Local energies for Rydberg atoms with blockade on a triangle with a tail

The bonds ⟨ij⟩ are 1–2, 1–3, 2–3, 3–4. Each atom is 0 or 1 (excited, at energy δ), and bonded atoms are never both excited. Each allowed flip has amplitude −g. Enclose the lowest eigenvalue E₀ for
  (a) g = 1; δ = −1 on site 3, 0 on site 4 and −2 elsewhere
  (b) g = 1; δ = −4 on sites 1, 2 and −1 elsewhere

Bounds are rounded outwards (lower ones down, upper ones up). Percentages come from the rounded numbers as printed.

(a) No off-diagonal element is positive, so by Perron–Frobenius some ground state is nonnegative and has every symmetry. Up to the site permutation (1 2), the amplitudes (with their weights) are ψ₁ on 0000 (1), ψ₂ on 1000 (2), ψ₃ on 0010 (1), ψ₄ on 0001 (1), ψ₅ on 1001 (2). The weight w counts the configurations that share an amplitude. H is symmetric for the squared norm Σ wψ², and ⟨H⟩ = Σ wψ(Hψ)/Σ wψ². On the amplitudes, H acts as
  (Hψ)₁ = −2ψ₂ − ψ₃ − ψ₄
  (Hψ)₂ = −ψ₁ − 2ψ₂ − ψ₅
  (Hψ)₃ = −ψ₁ − ψ₃
  (Hψ)₄ = −ψ₁ − 2ψ₅
  (Hψ)₅ = −ψ₂ − ψ₄ − 2ψ₅
The row sums are −4, −4, −2, −3, −4, so E₀ ≥ −4 (Gershgorin).

For any positive ψ, the lowest level is a weighted average of the entry-by-entry ratios Hψ/ψ, as the overlap of ψ with that nonnegative ground state shows. So the least ratio is a lower bound (Barta), while ⟨H⟩ is an upper bound. ψ = (5, 6, 2, 5, 6) gives Hψ = (−19, −23, −7, −17, −23), with ratios of about −3.8, −3.83, −3.5, −3.4, −3.83. The least gives E₀ ≥ −23/6 ≥ −3.8334, and ⟨H⟩ = (−95 − 276 − 14 − 85 − 276)/(25 + 72 + 4 + 25 + 72) = −373/99 ≤ −3.7676.

ψ = (36, 45, 13, 33, 44) gives Hψ = (−136, −170, −49, −124, −166), with ratios of about −3.78, −3.78, −3.77, −3.76, −3.77. The least gives E₀ ≥ −34/9 ≥ −3.7778, and ⟨H⟩ = (−4896 − 15300 − 637 − 4092 − 14608)/(1296 + 4050 + 169 + 1089 + 3872) ≤ −3.7736.

Hence −3.7778 ≤ E₀ ≤ −3.7736, a gap of 0.24% of the trial energy's depth below the best unsymmetrized configuration (at −2). Numerically (uncertified) E₀ ≈ −3.77369, so the lower bound has 98% of the slack.

(b) Now
  (Hψ)₁ = −2ψ₂ − ψ₃ − ψ₄
  (Hψ)₂ = −ψ₁ − 4ψ₂ − ψ₅
  (Hψ)₃ = −ψ₁ − ψ₃
  (Hψ)₄ = −ψ₁ − ψ₄ − 2ψ₅
  (Hψ)₅ = −ψ₂ − ψ₄ − 5ψ₅
The row sums are −4, −6, −2, −4, −7, so E₀ ≥ −7.

ψ = (2, 4, 1, 3, 6) gives Hψ = (−12, −24, −3, −17, −37), with ratios of about −6, −6, −3, −5.67, −6.17. The least gives E₀ ≥ −37/6 ≥ −6.1667, and ⟨H⟩ = (−24 − 192 − 3 − 51 − 444)/(4 + 32 + 1 + 9 + 72) = −357/59 ≤ −6.0508.

ψ = (6, 12, 2, 9, 19) gives Hψ = (−35, −73, −8, −53, −116), with ratios of about −5.83, −6.08, −4, −5.89, −6.11. The least gives E₀ ≥ −116/19 ≥ −6.1053, and ⟨H⟩ = (−210 − 1752 − 16 − 477 − 4408)/(36 + 288 + 4 + 81 + 722) = −6863/1131 ≤ −6.0680.

ψ = (19, 40, 4, 29, 64) gives Hψ = (−113, −243, −23, −176, −389), with ratios of about −5.95, −6.075, −5.75, −6.07, −6.08. The least gives E₀ ≥ −389/64 ≥ −6.0782, and ⟨H⟩ = (−2147 − 19440 − 92 − 5104 − 49792)/(361 + 3200 + 16 + 841 + 8192) ≤ −6.0725.

Hence −6.0782 ≤ E₀ ≤ −6.0725, a gap of 0.53% of the trial energy's depth below the best unsymmetrized configuration (at −5). Numerically E₀ ≈ −6.07270, so the lower bound has 96% of the slack.